The magnetization curve of a spin-½ Heisenberg strip with four sites, one triangle and one square per cell

Each cell n ∈ ℤ has spins aₙ, bₙ, cₙ and dₙ of length ½ (ħ = 1), and

H = H₀ − h Sᶻ_total, with H₀ = Σₙ [aₙ·bₙ + 0.5 (aₙ·cₙ + bₙ·cₙ + cₙ·dₙ) + cₙ·cₙ₊₁ + dₙ·dₙ₊₁].

Bound M, the ground state's Sᶻ per cell, for h ≥ 0.

Bounds on energies, M and h are rounded outwards (lower ones down, upper ones up). Widths come from the printed bounds.

Let e(h) be the ground-state energy per cell. At h = 2.25, the translates of

K = a₂·b₂ + 0.5 a₂·c₂ + 0.5 b₂·c₂ + 0.3 c₁·d₁ + 0.2 c₂·d₂ + c₁·c₂ + d₁·d₂ − 2.25 aᶻ₂ − 2.25 bᶻ₂ − 0.9 cᶻ₁ − 1.35 cᶻ₂ − 1.2 dᶻ₁ − 1.05 dᶻ₂

add up to H. The lowest sectors of K begin at −2.338 for total Sᶻ = 0 (20 states), −3.562 for 1 (15), −3.7002 for 2 (6) and −3.375 for 3 (1). So e(2.25) ≥ −3.701.

Below, L ≤ e comes in the same way from clusters of up to ten spins, with the best added operator that cancels between translates. These are separate certificates, which are not printed, and L(2.25) = −3.591 improves on the bound from K. A matrix-product state with ⟨H₀⟩ ≤ ε and magnetization m (both rounded safely) gives e ≤ U = ε − hm, rounded up. Reversing all spins shows that M ≥ 0 for h > 0. A ground state at h is a trial state at h′, so (h′ − h)M ≤ U(h) − L(h′), and the best h′ on each side gives the last column. A cluster certificate proves M = 2 for h > 2.895.

h | ε | m | U | L | proved M
0 | −1.717 | 0 | −1.717 | −1.819 | within ±0.22
0.25 | −1.7107 | 0.0306 | −1.7183 | −1.82 | 0 to 0.32
0.5 | −1.6831 | 0.1048 | −1.7355 | −1.837 | 0 to 0.44
0.75 | −1.64 | 0.1737 | −1.7702 | −1.877 | 0 to 0.73
1 | −1.2142 | 0.644 | −1.8582 | −1.951 | 0.05 to 1.36
1.25 | −0.5806 | 1.2271 | −2.1144 | −2.225 | 0.65 to 1.47
1.5 | −0.4643 | 1.3116 | −2.4317 | −2.548 | 0.96 to 1.55
1.75 | −0.313 | 1.4046 | −2.771 | −2.88 | 1.09 to 1.64
2 | −0.1143 | 1.5104 | −3.1351 | −3.212 | 1.21 to 1.72
2.25 | 0.1284 | 1.6246 | −3.5269 | −3.591 | 1.30 to 1.80
2.5 | 0.3699 | 1.7265 | −3.9463 | −4.008 | 1.46 to 1.86
2.75 | 0.6588 | 1.8362 | −4.3907 | −4.424 | 1.59 to 1.94
3 | 1.125 | 2 | −4.875 | −4.875 | 2

The trial magnetization rises at every step of this grid until it saturates.

At h = 1.5, the rows 1 and 2.25 give (−1.951 + 2.4317)/0.5 ≤ M ≤ (−2.4317 + 3.591)/0.75. That interval depends on the cluster (a run of sites in the order a₁, b₁, c₁, d₁, a₂, …) as follows. The row c₁…d₂ beats the −3.701 of K on the same cluster, because K has only simple weights and no other added operator.

best of up to three clusters of each length, by the sum of both L | L(1) | L(2.25) | M(1.5) | width, as a part of saturation | time
c₁…d₂ | −2.322 | −3.7 | 0.21 to 1.70 | 75% | 0.09 s
c₁…a₃ | −2.319 | −3.699 | 0.22 to 1.69 | 74% | 0.1 s
a₁…d₂ | −2.311 | −3.698 | 0.24 to 1.69 | 73% | 0.2 s
c₁…c₃ | −2.116 | −3.605 | 0.63 to 1.57 | 47% | 1 s
first table (up to 10 spins) | −1.951 | −3.591 | 0.96 to 1.55 | 30% | 7 s

The rounded table can't prove an exactly flat plateau, but it limits how wide one can be. A state of magnetization M has ⟨H₀⟩ ≥ L + hM for every row of the first table. To be a ground state it must lie at or below every trial energy, which is possible only between the fields listed here for chosen values of M.

M | ⟨H₀⟩ ≥ | lowest h | highest h
0 | −1.819 | 0 | (−1.2142 + 1.819)/0.644 ≤ 0.94
1 | −0.951 | (−0.951 + 1.64)/(1 − 0.1737) ≥ 0.83 | (−0.4643 + 0.951)/(1.3116 − 1) ≤ 1.57